Thermal magnetization of the spin-½ transverse-field Ising model on the kagome lattice with two types of bond at T = 6

The infinite kagome lattice has sites A, B and C in each cell (x,y). With a bare letter meaning cell 0, the bonds of type 1 are the translates of A–B, A–B(−1,0), A–C and A–C(0,−1); those of type 2 are the translates of B–C and B–C(1,−1). Each site has Pauli matrices X, Y, Z, and H is the sum of XᵢXⱼ over bonds of type 1, −(1/2) XᵢXⱼ over bonds of type 2 and −(1/2) Zᵢ over sites. Bound ⟨Z₁⟩, where spin 1 is on A, in any equilibrium state at temperature T = 6 that has all of H's symmetries.

Bounds are rounded outwards (lower ones down, upper ones up), unless marked "about". Gaps come from the printed numbers.

In equilibrium no local operator a can lower the free energy, which gives the energy–entropy balance ⟨a†[H,a]⟩/T ≥ ⟨a†a⟩ ln(⟨a†a⟩/⟨aa†⟩). The right side is convex, and so at least its tangent (1 + t)⟨a†a⟩ − c⟨aa†⟩ whenever c ≥ eᵗ.

Number the nearby sites 2 = B, 3 = B(−1,0), 4 = C, 5 = C(0,−1), 6 = A(1,0), 7 = C(1,−1). Then [H, X₁] = −iY₁ and [H, Z₁] = −2iY₁X₂ − 2iY₁X₃ − 2iY₁X₄ − 2iY₁X₅, and so on. Symmetry, with complex conjugation, reduces the averages needed below to m₁ = ⟨Z₁⟩, m₂ = ⟨X₁X₂⟩, m₃ = ⟨Z₂⟩, m₄ = ⟨Y₁Y₂⟩, m₅ = ⟨X₂X₄⟩, m₆ = ⟨Z₁X₂X₄⟩, m₇ = ⟨Z₁X₂X₃⟩, m₈ = ⟨Z₁X₂X₅⟩, m₉ = ⟨X₂X₃⟩ and m₁₀ = ⟨X₂X₅⟩. Each inequality is scaled to whole numbers.

For a lower bound:
a = X₁ has ⟨a†a⟩ = 1, ⟨aa†⟩ = 1 and ⟨a†[H,a]⟩ = m₁, and with t = 0, c = 1 gives m₁ ≥ 0.
So m₁ ≥ 0.

For an upper bound:
a = X₁ − iY₁ has ⟨a†a⟩ = 2 + 2m₁, ⟨aa†⟩ = 2 − 2m₁ and ⟨a†[H,a]⟩ = 2 + 2m₁ − 8m₂, and with t = 1/2, c = 5/3 gives 1 − 9m₁ − 2m₂ ≥ 0.
a = X₁ − iY₁ + Z₁X₂ has ⟨a†a⟩ = 3 + 2m₁ − 2m₂, ⟨aa†⟩ = 3 − 2m₁ + 2m₂ and ⟨a†[H,a]⟩ = 6 + 4m₁ − 17m₂ + m₃ − m₄ + 4m₅ + 2m₆ + 2m₇ + 2m₈ + 4m₉ + 4m₁₀, and with t = 1, c = 11/4 gives 39 − 106m₁ + 80m₂ + 2m₃ − 2m₄ + 8m₅ + 4m₆ + 4m₇ + 4m₈ + 8m₉ + 8m₁₀ ≥ 0.
Stationarity, ⟨[H, Y₁X₂]⟩ = 0, gives −2m₁ − m₂ + m₄ − 2m₆ − 2m₇ − 2m₈ = 0.
Added with weights 38, 1, 2, these make 77 − 452m₁ + 2m₂ + 2m₃ + 8m₅ + 8m₉ + 8m₁₀ ≥ 0. As no m exceeds 1 in size, m₁ ≤ 105/452, about 0.232.

Imposing this for every a on k connected sites, at 12 equally spaced t up to ±0.6875, with stationarity and positive density matrices on k + 1 sites, is a semidefinite program. Gaps are relative to the last interval's midpoint, 0.0845.
k | shapes of k sites | unknown averages | m₁ ≥ | m₁ ≤ | gap | time
1 | 2 | 8 | 0.034 | 0.175 | 167% | 0.1 s
2 | 2 | 55 | 0.055 | 0.125 | 83% | 0.3 s
3 | 6 | 379 | 0.064 | 0.105 | 49% | 9 s

At k = 3, the range is [−1.000, 1.000] without the balance inequalities, [0.064, 0.164] with only the negative t, [0.056, 0.105] with only the positive t, and [0.054, 0.109] with four t up to ±0.5625. Leaving out stationarity gives [0.059, 0.109]. At other temperatures, with the t spaced to suit, it is [0.019, 0.023] at T = 24, [0.036, 0.047] at T = 12, [0.094, 0.241] at T = 3 and [0.103, 0.465] at T = 3/2.